Three different atoms in a one-dimensional trap

Atoms A, B and C of masses 2, 3 and 3 move on a continuous line, each in a harmonic trap with ħ = ω = 1. Pairs repel by gδ(x − x′), with g(AB) = 10, g(AC) = 3 and g(BC) = 10. E is the second level of odd parity of the internal motion, without the centre of mass's ½.

Bounds are rounded outwards (lower ones down, upper ones up). Gaps come from the printed numbers.

In mass-scaled coordinates this is a plane oscillator, where a pair of reduced mass μ makes a δ line of strength γ = g√μ: 10√(6/5) = 10.954 for AB, 3√(6/5) = 3.2863 for AC and 10√(3/2) = 12.247 for BC. Each ordering fills a wedge of angle φ, with cos²φ = (6/5) × (6/5)/2² = 9/25 (53.13°) for BAC, cos²φ = (6/5) × (3/2)/3² = 1/5 (63.43°) for ABC and cos²φ = (6/5) × (3/2)/3² = 1/5 (63.43°) for ACB. Free levels are 2, 2, 4, 4, 4, 4, 6, 6, …, and hard cores on all three pairs give 1 + 180°/63.43° in ACB, so 2 ≤ E ≤ 3.838.

In the free states with (1, 0) and (0, 1) quanta along and across AB, √π V = 10.954 × [[1, 0], [0, 0]] + 3.2863 × [[9/25, 12/25], [12/25, 16/25]] + 12.247 × [[1/5, −2/5], [−2/5, 4/5]] ≈ [[14.586, −3.321], [−3.321, 11.901]], with eigenvalues 9.661 and 16.826, so first order estimates 2 + 16.826/√π = 11.493, beyond even the hard-core value.

Weinstein weakens each line by letting it act on only n Hermite modes. With G their free resolvent, each negative eigenvalue of 1/γ + G(ε) is a level lifted above ε. Take ε = 3.46 and the mode x exp(−x²/2), which leaves 1.96 for the motion across. On one line G = Γ(−0.73)/2Γ(−0.23) = 0.4389. Between lines whose directions differ by θ, √π G = Σⱼ C(2j, j) 4⁻ʲ cos²ʲ⁻¹θ (cos²θ − 2j sin²θ)/(2j + 2 − ε):
AB and AC, θ = 53.13°: √(9/25) × [−1/1.46 − (23/50)/0.54 − (297/1000)/2.54 − 0.141/4.54 − 0.0607/6.54 + …], so the whole series gives G = −0.5749
AB and BC, θ = 63.43°: √(1/5) × [−1/1.46 − (7/10)/0.54 − (9/40)/2.54 − (23/400)/4.54 − (217/16000)/6.54 + …], so G = −0.5261
AC and BC, θ = 180° − 63.43°: −√(1/5) × [−1/1.46 − (7/10)/0.54 − (9/40)/2.54 − (23/400)/4.54 − (217/16000)/6.54 + …], so G = 0.5261.
On AB, AC and BC, 1/γ + G = [[0.0913 + 0.4389, −0.5749, −0.5261], [−0.5749, 0.3043 + 0.4389, 0.5261], [−0.5261, 0.5261, 0.0816 + 0.4389]], with eigenvalues −0.0062, 0.109 and 1.69. Of two free levels under 3.46, one can stay, so E ≥ 3.46. At 3.51, [[0.599, −0.598, −0.554], [−0.598, 0.812, 0.554], [−0.554, 0.554, 0.589]] lifts zero of two, too few.

Rayleigh–Ritz with polynomials in each wedge's polar coordinates gives upper bounds. Gaps are relative to the shift from 2, about 1.67.
n | trial functions | lower | upper | gap | time
1 | hard cores | 3.46 | 3.84 | 23% | 60 ms
2 | 18 | 3.659 | 3.718 | 3.5% | 70 ms
4 | 60 | 3.66781 | 3.66858 | 0.046% | 80 ms
8 | 126 | 3.668468 | 3.668552 | 0.0050% | 0.14 s
16 | 270 | 3.668540 | 3.668552 | 0.00072% | 0.23 s
32 | 432 | 3.6685499 | 3.6685516 | 0.00010% | 0.57 s
So 3.6685499 ≤ E ≤ 3.6685516. Eight modes give 3.452 without AB (whose trial ⟨V⟩ is 0.113), 3.657 without AC (whose trial ⟨V⟩ is 0.017) and 3.559 without BC (whose trial ⟨V⟩ is 0.062).

The same methods enclose the other low levels of this symmetry.
level | free | bounds (lower at n = 8) | all cores hard
lowest | 2 | [3.439231, 3.439316] | 1 + 180°/63.43° ≈ 3.838 in ABC
third | 4 | [4.132768, 4.132781] | 1 + 180°/53.13° ≈ 4.388 in BAC
fourth | 4 | [5.36765, 5.36801] | 3 + 180°/63.43° ≈ 5.838 in ABC
fifth | 4 | [5.62981, 5.63022] | 3 + 180°/63.43° ≈ 5.838 in ACB
sixth | 4 | [6.109264, 6.109306] | 3 + 180°/53.13° ≈ 6.388 in BAC

Scaling all couplings:
g(AB), g(AC), g(BC) | lower at n = 16 | upper
1, 0.3, 1 | 2.6919193 | 2.6919217
5, 1.5, 5 | 3.480240 | 3.480253
20, 6, 20 | 3.7610713 | 3.7610805
100, 30, 100 | 3.8241765 | 3.8241833